How much frustration a ferromagnet on the stacked Cairo pentagonal lattice survives, J = (−1, J₂, −1, −1)

Spins 1/2 sit on the infinite stacked Cairo pentagonal lattice (identical layers directly above each other). Its 3D cell has six sites (A1, A2, B1 to B4), and B2(0,−1,0) is B2 shifted by (0,−1,0) cells. Each cell's 16 bonds form four symmetry classes:
class 1, J₁ = −1: A1–B1, A1–B2(0,−1,0), A1–B3, A1–B4, A2–B1(1,0,0), A2–B2, A2–B3, A2–B4(1,1,0) (in a layer, making sheets)
class 2, J₂ > 0: B1–B2, B3–B4(1,0,0) (in a layer, making dimers)
class 3, J₃ = −1: A1–A1(0,0,1), A2–A2(0,0,1) (between layers, making chains)
class 4, J₄ = −1: B1–B1(0,0,1), B2–B2(0,0,1), B3–B3(0,0,1), B4–B4(0,0,1) (between layers, making chains)
H = Σ J Sᵢ·Sⱼ counts each bond once, with ħ = 1. Bound J₂*, the largest J₂ at which the fully polarized state is a ground state.

Bounds are rounded outwards (lower ones down, upper ones up), and a tiny safety margin can shift even round values. Gaps and percentages come from the printed bounds.

Let p₁, p₂, p₃, p₄ average the singlet projector Π = 1/4 − S·S by class. A cell's energy exceeds the polarized state's by 8p₁ − 2J₂p₂ + 2p₃ + 4p₄. Three spins obey aΠ₁₂ + bΠ₂₃ ≥ Π₁₃/(1/a + 1/b) for a, b > 0, like conductances in series. The path B1–A2(−1,0,0)–B4(0,1,0)–A1(0,1,0)–B2 spans a class-2 bond. Sharing each ferromagnetic coupling among that path's symmetry copies gives 1 to each of its four class-1 bonds. So J₂* ≥ 1/(4 × 1) = 1/4.

To test a magnon, tilt the spins by small angles proportional to u = 1, −1, 2, −2, 0, 0 on A1, A2, B1, B2, B3, B4, changing sign with each step along the first or second axis. A bond's Π is then proportional to (Δu)², and by class Σ(Δu)² is 8 × 1² = 8, 16, 0 and 0. So J₂* ≤ 8/16 = 1/2 = 0.5.

Each of these optimized states lies below the polarized one for J₂ over its entry, by interval arithmetic.
state | J₂* ≤
twelve unentangled spins, repeated by (1,1,0) (1,−1,0) (0,0,1), with p₂ = 0.24 | 0.536
two 12-site clusters, repeated by (1,1,0) (1,−1,1) (0,0,2), with p₂ = 0.59 | 0.533
two 12-site clusters joined by six 4-site gates, repeated by (1,1,0) (1,−1,1) (0,0,2), with p₂ = 0.60 | 0.528
A search for compact bound states of two, three or four magnons found none that beats one magnon.

Spread the coefficients of 8p₁ − 2J₂p₂ + 2p₃ + 4p₄ over a cluster to make an operator W, perhaps with added terms whose weights cancel over equivalent places. If W ≥ 0, then summing its symmetry copies shows that no state lies below the polarized one, so J₂* ≥ J₂. Here are three of 28 clusters tried with tuned weights, each the best trade-off of bound and simplicity in its size range:
I, a class-4 bond with four of its eight neighbours and four further sites: B1, B1(0,0,1), A1, A1(0,0,1), A2(−1,0,0), A2(−1,0,1), B4, B3(−1,0,0), B4(0,0,1), B3(−1,0,1)
II, a class-4 bond with six of its eight neighbours and four further sites: B1, B1(0,0,1), B1(0,0,−1), B1(0,0,2), A1, A1(0,0,1), A2(−1,0,0), A2(−1,0,1), B4, B3(−1,0,0), B4(0,0,1), B3(−1,0,1)
III, B1 with four of its five neighbours and ten further sites: B1, B1(0,0,1), B1(0,0,−1), A1, A2(−1,0,0), B4, B3(−1,0,0), B3, B4(0,1,0), A2, A1(0,1,0), A1(0,0,1), A1(0,0,−1), A2(−1,0,1), A2(−1,0,−1)
The table has the best J₂ at which a search by Newton's method certified each, to 0.001, with the number of free weights in brackets.
cluster | sites | equal weights | tuned weights | added pair terms | added four-site terms | gap relative to 0.500 | seconds
I | 10 | 0.249 | 0.249 (2) | 0.249 (3) | 0.249 (6) | 50% | 0.7
II | 12 | 0.249 | 0.249 (3) | 0.249 (6) | not run | 50% | 1
III | 15 | 0.108 | 0.249 (4) | 0.302 (16) | not run | 40% | 44

At J₂ = 0.24, number the sites of I from 1 to 10 and share out these weights evenly:
Π, class 1, total 8: 4 over 1–3, 1–5, 2–4, 2–6; 4 over 3–7, 4–9, 5–8, 6–10
Π, class 2, total −0.48: −0.48 over 7–8, 9–10
Π, class 3, total 2: 2 over 3–4, 5–6
Π, class 4, total 4: −0.2 over 1–2; 4.2 over 7–9, 8–10
Interval Cholesky factorization proves W ≥ 0.0079 outside the polarized multiplet, where it vanishes, so J₂* ≥ 0.24. The table's 0.249 comes from a separate certificate at that J₂, with equal weights.

The best lower bound is the table's entry for III with added pair terms, whose certificate isn't printed. So 0.302 ≤ J₂* ≤ 0.500. Cluster III closes 21% of the distance from 0.25 to 0.500. No state tried beats the single magnon's 0.500, but the bounds leave room for one.